2 + 10 unequal charges on the sphere S² with the inverse-cube repulsion 1/r³

12 classical particles lie on the unit sphere in ℝ³: 2 of kind A with charge q = 1 and 10 of kind B with charge q = 6. A pair at chord distance r has the energy qq′ times 1/r³. Enclose the lowest total energy E₀.

Bounds are rounded outwards (lower ones down, upper ones up). Unless stated otherwise, gaps come from the printed bounds.

With t = x·y = 1 − r²/2, two unit charges have f(t) = 1/(2 − 2t)^(3/2). The zonal polynomials of S² are P₁ = t, P₂ = (3t² − 1)/2, P₃ = (5t³ − 3t)/2, P₄ = (35t⁴ − 30t² + 3)/8, … By the addition theorem, Σ_ij z_i z_j P_k(t_ij) ≥ 0 for any weights z.

First take z = q. Then any h = Σ c_k P_k ≤ f with c₁, c₂, … ≥ 0 gives E₀ ≥ [3844c₀ − 362h(1)]/2, as Σq = 62 and Σq² = 362. That is the Delsarte–Yudin problem for M = 1922/181 ≈ 10.619 equal particles. If their low multipoles vanished, a particle's partners would have Σ t^j = M⟨t^j⟩ − 1, with the uniform average ⟨t^j⟩, that is −1, 2.5396, −1, 1.1238, −1, … The best h of degree m touches f at the nodes t of their Gauss or Radau rule, with weights w, and proves 181 Σ w f. The table uses the unrounded t and w.
m | t (w) | f(t) | lower bound
1 | −0.104 (9.62) | 0.3048 | 530
2 | −1 (2.31), 0.179 (7.31) | 0.1250, 0.4750 | 680
3 | −0.656 (4.36), 0.354 (5.26) | 0.1658, 0.6814 | 779.4
4 | −1 (0.73), −0.511 (4.16), 0.391 (4.73) | 0.1250, 0.1904, 0.7446 | 797.7

A single h touches f at the same t for all pairs, whatever their charges. Instead give pairs of the kinds a and b their own h_ab = c_ab + Σ G_k[a, b] P_k ≤ f. If the matrices G_k are positive semidefinite, each multipole term T_k = ½ Σ_ij q_i q_j G_k[a_i, a_j] P_k(t_ij) is nonnegative, and E is a constant plus Σ_pairs qq′(f − h_ab) + Σ T_k. A certificate of degree 4, checked in interval arithmetic, is
h_AA = 0.77339 + 2.4363 P₁ + 2.7604 P₂ + 2.5456 P₃ + 1.573 P₄
h_AB = 0.87279 + 1.6672 P₁ + 1.5341 P₂ + 1.0265 P₃ + 0.4117 P₄
h_BB = 0.71947 + 1.141 P₁ + 0.8526 P₂ + 0.414 P₃ + 0.1078 P₄
The G_k pass an exact positivity test, with determinants 0.00026, 5.4×10⁻⁵, 0.00018, 7.3×10⁻⁵. The constant is qq′c_ab for each pair, less ½q² Σ_k G_k[a, a] for each particle:
E₀ ≥ 1 × 0.77339 + 120 × 0.87279 + 1620 × 0.71947 − 1 × 9.3153 − 180 × 2.5154 = 808.96229.

Semidefinite programs give the best certificates. The middle columns are the dual optimum's nearest shell with at least 0.05 partners, as t (partners), and are uncertified.
degree | A around A | A around B | B around B | lower bound | seconds
1 | 0.06 (1) | −0.022 (2) | −0.11 (9) | 531 | 0.09
2 | −1 (1) | 0.3 (1.54) | 0.169 (6.84) | 682 | 0.09
4 | 0.762 (0.11) | 0.608 (0.83) | 0.372 (4.52) | 809.01 | 0.1
5 | −0.798 (1) | 0.615 (0.82) | 0.372 (4.52) | 809.79 | 0.2
9 | 0.07 (1) | 0.609 (0.83) | 0.381 (4.36) | 811.72 | 0.4
16 | 0.012 (0.73) | 0.609 (0.83) | 0.382 (4.35) | 811.80 | 0.7

The best of 800 numerical descents (point group C2v) has its nearest pairs in these ranges (up to four in a row).
pairs | t (partners) | energy of all such pairs
A around A | 0.25 (1) | 0.541
A around B | 0.63 to 0.61 (0.8), −0.32 to −0.33 (0.6), −0.42 (0.4), −1 (0.2) | 87.069
B around B | 0.44 to 0.35 (3.8), 0.28 (0.2), 0.21 (0.4), −0.23 (0.8) | 728.611
So 811.80 ≤ E₀ ≤ 816.23. Relative to the upper bound, the gap is 2.3% with a single h of degree 4, and with matrices 35% at degree 1, 16% at 2, 0.88% at 4, 0.79% at 5, 0.55% at 9 and 0.54% at 16.

From unrounded values, the last gap comes from f − h on BB pairs (50%), T₅ (14%), T₄ (8%), T₂ (8%) and other terms, each no larger (20% in all). In the degree-16 certificate, the top eigenvectors of G₁, G₂, …, times the charges, weight a B 3.9, 3.21, 2.31, 1.36, 0.35 times as much as an A, against the charge ratio 6.